A Schur complement for hard-core bosons on a ring of eight sites

The bonds ⟨ij⟩ are 1–2, 1–8, 2–3, 3–4, 4–5, 5–6, 6–7, 7–8. N bosons, at most one to a site, have H = Σ [V nᵢnⱼ − t(bᵢ†bⱼ + bⱼ†bᵢ)]. Enclose the lowest eigenvalue E₀ for
  (a) N = 5; t = 1; V = −4
  (b) N = 5; t = 1; V = 6
  (c) N = 5; t = 3; V = 2

Bounds, including intermediate ones, are rounded outwards (lower ones down, upper ones up). Percentages come from the rounded numbers as printed.

(a) No off-diagonal element is positive, so by Perron–Frobenius some ground state is nonnegative and has every symmetry. Up to the site permutations (1 2 3 4 5 6 7 8) and (1 3)(4 8)(5 7), the amplitudes (with their weights) are ψ₁ on 11111000 (8), ψ₂ on 11110100 (16), ψ₃ on 11101100 (16), ψ₄ on 11101010 (8), ψ₅ on 11011010 (8). The weight w counts the configurations that share an amplitude. H is symmetric for the squared norm Σ wψ², and ⟨H⟩ = Σ wψ(Hψ)/Σ wψ². On the amplitudes, H acts as
  (Hψ)₁ = −16ψ₁ − 2ψ₂
  (Hψ)₂ = −ψ₁ − 13ψ₂ − ψ₃ − ψ₄
  (Hψ)₃ = −ψ₂ − 13ψ₃ − ψ₄ − ψ₅
  (Hψ)₄ = −2ψ₂ − 2ψ₃ − 8ψ₄ − 2ψ₅
  (Hψ)₅ = −2ψ₃ − 2ψ₄ − 10ψ₅

Single out ψ₁, which has the lowest diagonal entry. Call its index a, and write Hₐₖ for the coefficient of ψₖ in (Hψ)ₐ. The block Q of the other amplitudes has no positive off-diagonal element. So for any positive vector u, it exceeds the diagonal matrix of the ratios dₖ = (Qu)ₖ/uₖ by a sum of squares. Eliminating those amplitudes then proves H ≥ E, if E is below every dₖ and Σₖ HₐₖHₖₐ/(dₖ − E) ≤ Hₐₐ − E. With u = (1, …, 1) the ratios are −15, −16, −14, −14, and E = −17 passes:
  2/(−15 + 17) ≤ 1.0000 ≤ −16 + 17 = 1.

With u = (5, 3, 3, 2) the ratios are −71/5, −49/3, −44/3, −16, and E = −16.78 passes:
  2/(−71/5 + 16.78) ≤ 0.7752 ≤ −16 + 16.78 = 0.78.

For an upper bound, ψ = (14, 5, 2, 2, 1) has Hψ = (−234, −83, −34, −32, −18) and ⟨H⟩ = (−26208 − 6640 − 1088 − 512 − 144)/(1568 + 400 + 64 + 32 + 8) = −4324/259 ≤ −16.6949. Second-order perturbation theory, Hₐₐ − Σₖ HₐₖHₖₐ/(Hₖₖ − Hₐₐ), gives −16 − 2/3 ≈ −16.667, provably too high.

Hence −16.78 ≤ E₀ ≤ −16.6949, a gap of 12% of the trial energy's depth below the best unsymmetrized configuration (at −16). Numerically (uncertified) E₀ ≈ −16.6978, so the lower bound has 97% of the slack.

(b) Now
  (Hψ)₁ = 24ψ₁ − 2ψ₂
  (Hψ)₂ = −ψ₁ + 17ψ₂ − ψ₃ − ψ₄
  (Hψ)₃ = −ψ₂ + 17ψ₃ − ψ₄ − ψ₅
  (Hψ)₄ = −2ψ₂ − 2ψ₃ + 12ψ₄ − 2ψ₅
  (Hψ)₅ = −2ψ₃ − 2ψ₄ + 10ψ₅

Single out ψ₅. With u = (1, 1, 1, 3) the ratios are 22, 12, 13, 32/3, and E = 8.06 passes:
  2/(13 − 8.06) + 4/(32/3 − 8.06) ≤ 1.9394 ≤ 10 − 8.06 = 1.94.

With u = (1, 4, 7, 23) the ratios are 16, 37/4, 92/7, 254/23, and E = 8.19 passes:
  2/(92/7 − 8.19) + 4/(254/23 − 8.19) ≤ 1.8057 ≤ 10 − 8.19 = 1.81.

For an upper bound, ψ = (0, 1, 2, 7, 10) has Hψ = (−2, 8, 16, 58, 82) and ⟨H⟩ = (128 + 512 + 3248 + 6560)/(16 + 64 + 392 + 800) = 1306/159 ≤ 8.2139. Second-order perturbation theory gives 10 − 2/7 − 2 ≈ 7.714, provably too low.

Hence 8.19 ≤ E₀ ≤ 8.2139, a gap of 0.63% of the trial energy's depth below the best unsymmetrized configuration (at 12). Numerically E₀ ≈ 8.2116, so the lower bound has 90% of the slack.

(c) Now
  (Hψ)₁ = 8ψ₁ − 6ψ₂
  (Hψ)₂ = −3ψ₁ + 3ψ₂ − 3ψ₃ − 3ψ₄
  (Hψ)₃ = −3ψ₂ + 3ψ₃ − 3ψ₄ − 3ψ₅
  (Hψ)₄ = −6ψ₂ − 6ψ₃ + 4ψ₄ − 6ψ₅
  (Hψ)₅ = −6ψ₃ − 6ψ₄ − 2ψ₅

Single out ψ₅. With u = (1, …, 1) the ratios are 2, −6, −3, −8, and E = −12.38 passes:
  18/(−3 + 12.38) + 36/(−8 + 12.38) ≤ 10.1382 ≤ −2 + 12.38 = 10.38.

With u = (2, 4, 6, 9) the ratios are −4, −39/4, −7/2, −8/3, and E = −9.85 passes:
  18/(−7/2 + 9.85) + 36/(−8/3 + 9.85) ≤ 7.8463 ≤ −2 + 9.85 = 7.85.

For an upper bound, ψ = (1, 3, 5, 8, 10) has Hψ = (−10, −33, −48, −76, −98) and ⟨H⟩ = (−80 − 1584 − 3840 − 4864 − 7840)/(8 + 144 + 400 + 512 + 800) = −2276/233 ≤ −9.7682. Second-order perturbation theory gives −2 − 18/5 − 6 = −11.6, provably too low.

Hence −9.85 ≤ E₀ ≤ −9.7682, a gap of 0.59% of the trial energy's depth below the best unsymmetrized configuration (at 4). Numerically E₀ ≈ −9.7783, so the lower bound has 88% of the slack.